The ground-state spin of Cr₈Mn₆ as an elongated hexagonal bipyramid

Sites 1, 2, 6, 9, 10, 11, 13, 14 are Cr³⁺ (s = 3/2); sites 3, 4, 5, 7, 8, 12 are Mn²⁺ (s = 5/2). H = Σ J Sᵢ·Sⱼ over 30 bonds (model values, cm⁻¹):
J = 16 on 1–2, 1–6, 1–13, 2–13, 6–13, 9–10, 9–14, 10–11, 10–14, 11–14
J = 8 on 1–7, 2–3, 2–8, 3–9, 3–13, 4–10, 4–13, 5–6, 5–11, 5–13, 6–12, 7–14, 8–9, 8–14, 11–12, 12–14
J = 2 on 3–4, 4–5, 7–8, 7–12
Without diagonalizing, which total spin from 0 to 27 has the least energy E(S)? M is the total Sᶻ.

Bounds, including those in the coupled state's steps, are rounded outwards (lower ones down, upper ones up). Differences and the percentage come from the printed bounds.

Lieb–Mattis fails on the loop 1–2–13–1, with its 3 antiferromagnetic bonds. A best collinear state turns 2, 4, 6, 7, 9, 11 down and frustrates 1–13, 3–13, 5–13, 8–14, 10–14, 12–14, for an energy −890 + 2×192 = −506 and |M| = 5.

S(A) sums the spins on the sites A, and a ⊗ b → c gives the sizes of two spins and of their sum. In a coupled state Sᵢ acts as gᵢS(A) (projection theorem), with g = 1 at first. Joining A to B adds the energy K times the product S(A)·S(B), where K = Σ J gᵢgⱼ over the bonds between them:
  Align S(1,3,5,8,10,12) to 13: g = 3/26 for s = 3/2 and 5/26 for s = 5/2.
  Align S(2,4,6) to 11/2: g = 3/11 for s = 3/2 and 5/11 for s = 5/2.
  Align S(7,9,11) to 11/2: g = 3/11 for s = 3/2 and 5/11 for s = 5/2.
  S(2,4,6) with S₁₃, 11/2 ⊗ 3/2 → 5: product (30 − 35.75 − 3.75)/2 = −4.75, K = 2×16×(3/11) + 8×(5/11) = 136/11, energy −646/11; g scales by (35.75 − 4.75)/30 = 31/30 and −1/30.
  S(7,9,11) with S₁₄, 11/2 ⊗ 3/2 → 5: product (30 − 35.75 − 3.75)/2 = −4.75, K = 8×(5/11) + 2×16×(3/11) = 136/11, energy −646/11; g scales by (35.75 − 4.75)/30 = 31/30 and −1/30.
  S(1,3,5,8,10,12) with S(2,4,6,13), 13 ⊗ 5 → 8: product (72 − 182 − 30)/2 = −70, K = 2×16×(3/26)×(31/110) + 16×(−1/30)×(3/26) + 4×8×(5/26)×(31/110) + 2×2×(5/26)×(31/66) + 2×8×(−1/30)×(5/26) + 8×(3/26)×(31/66) = 487/143, energy < −238.39; g scales by (182 − 70)/72 = 14/9 and −5/9.
  S(1…6,8,10,12,13) with S(7,9,11,14), 8 ⊗ 5 → 3: product (12 − 72 − 30)/2 = −45, K = 8×(7/39)×(31/66) + 4×8×(31/110)×(35/117) + 2×2×(35/117)×(31/66) + 2×8×(−1/30)×(35/117) + 2×16×(7/39)×(31/110) + 16×(−1/30)×(7/39) = 6818/1287, energy < −238.39.
So min E ≤ −2×646/11 − 2×238.39 < −594.23, with S = 3. A matrix-product state certifies E(2) ≤ −647.16. Any sector with a lower bound above that is out.

Split H − 43M into solvable pieces, whose minima add up to a lower bound. M′ is a piece's own M:
  7.5 S₁·S₂ − 7.5M′ is least at 3/2 ⊗ 3/2 → 0: 7.5×(−3.75) − 7.5×0 = −28.125; likewise S₁·S₆, S₉·S₁₀ and S₁₀·S₁₁
  8 S₁·S₇ − 24M′ is least at 3/2 ⊗ 5/2 → 2: 8×(−3.25) − 24×2 = −74; likewise S₄·S₁₀
  5.5 S₂·S₈ − 11.5M′ is least at 3/2 ⊗ 5/2 → 2: 5.5×(−3.25) − 11.5×2 = −40.875; likewise S₃·S₉, S₅·S₁₁ and S₆·S₁₂
  2 S₄·S₁₃ − 4M′ is least at 5/2 ⊗ 3/2 → 1: 2×(−5.25) − 4×1 = −14.5; likewise S₇·S₁₄
  0.5 S₂·S(1,8) − 2M′ is least at 3/2 ⊗ 4 → 7/2: 0.5×(−4) − 2×(7/2) = −9; likewise S₆·S(1,12), S₉·S(3,10) and S₁₁·S(5,10)
  2 S₁₃·S(2,4,6) is least at 3/2 ⊗ 11/2 → 4: 2×(−9.75) = −19.5; likewise S₁₄·S(7,9,11)
  4 S(1,2,13)² is least at spin 1/2: 4×0.75 = 3; likewise S(1,6,13)², S(9,10,14)² and S(10,11,14)²
  3 S(2,3,13)² − 12M′ is least at spin 3/2: 3×3.75 − 12×(3/2) = −6.75; likewise S(5,6,13)², S(8,9,14)² and S(11,12,14)²
  S(3,4,13)² − 7.5M′ is least at spin 7/2: 15.75 − 7.5×(7/2) = −10.5; likewise S(4,5,13)², S(7,8,14)² and S(7,12,14)²
  2 S(2,9)·S(3,8) − 10M′ is least at 3 ⊗ 5 → 4: 2×(−11) − 10×4 = −62; likewise S(5,12)·S(6,11)
Bonds in several pieces get their full J: 8 + 7.5 + 0.5 = 16 on 1–2; 2×8 = 16 on 1–13; 6 + 2 = 8 on 2–3, 3–13; 5.5 + 2 + 0.5 = 8 on 2–8; 8 + 6 + 2 = 16 on 2–13; 4×2 = 8 on 4–13 (and bonds equivalent by symmetry). The pieces' fields total 24 + 2×7.5 + 2×2 = 43 on 1, 10; 12 + 11.5 + 10 + 7.5 + 2 = 43 on 2, 3, 5, 6, 8, 9, 11, 12; 24 + 2×7.5 + 4 = 43 on 4, 7; 2×12 + 2×7.5 + 4 = 43 on 13, 14. Subtract the squares' s(s+1) terms, 460. The sum is −4×28.125 − 2×74 − 4×40.875 − 2×14.5 − 4×9 − 2×19.5 + 4×3 − 4×6.75 − 4×10.5 − 2×62 − 460 = −1169, so at M = S, E(S) ≥ −1169 + 43S. That reaches −647.16 at S ≈ 12.14, and excludes S ≥ 13.

A moment bound minimizes ⟨H⟩ requiring only ⟨O†O⟩ ≥ 0 for spin polynomials O of a given degree, and that S² acts as S(S+1) in the moments used. Optimality adds two facts about a sector's lowest state: ⟨[H, Sᵢ·Sⱼ×Sₖ]⟩ = 0, and ⟨[O, [H, O]]⟩ ≥ 0 for O = Σ c Sᵢ·Sⱼ. Certified bounds on E(S) (costs are for S = 2), with a dash where one wasn't run:
S | multiplets | degree 1 (31 moments, <0.1 s) ≥ | degree 2 (1169, 3 s) ≥ | + optimality (1169, 4 s) ≥ | trial ≤
0 | 3,914,821 | −853.64 | −641.16 | – | –
1 | 1.1×10⁷ | −872.47 | −653.45 | −651.36 | −641.66
2 | 1.8×10⁷ | −877.84 | −659.17 | −657.13 | −647.16
3 | 2.2×10⁷ | −875.43 | −657.93 | −656.05 | −646.04
4 | 2.5×10⁷ | −867.45 | −651.80 | −649.92 | −638.05
5 | 2.6×10⁷ | −857.27 | −643.19 | – | –
6 | 2.5×10⁷ | −844.88 | −632.37 | – | –
7 | 2.3×10⁷ | −830.17 | −619.17 | – | –
8 | 2.0×10⁷ | −812.99 | −603.29 | – | –
9 | 1.6×10⁷ | −793.21 | −584.38 | – | –
10 | 1.2×10⁷ | −770.60 | −561.96 | – | –
11 | 9,236,905 | −744.95 | −535.45 | – | –
12 | 6,490,705 | −715.98 | −504.24 | – | –
The spins not listed are already excluded.

Degree 1 removes none; degree 2 removes S = 0 and 5 to 12; optimality removes none. E(2) is enclosed to 9.97 cm⁻¹ (1.5% of 647.16). The bounds don't decide among S = 1 to 4. The trial energy for S = 3 is 1.12 cm⁻¹ above that for 2, and E(3) is enclosed to 10.01. The collinear 5 is ruled out.

Uncertified mean ⟨Sᶻᵢ⟩ at M = S = 2 in the last relaxation (trial state in brackets): 0.89 (0.90) on {1,10}, −0.90 (−0.91) on {2,6,9,11}, 1.67 (1.68) on {3,5,8,12}, −1.42 (−1.44) on {4,7}, −0.01 (−0.003) on {13,14}. Over all sites they add up to M, apart from rounding.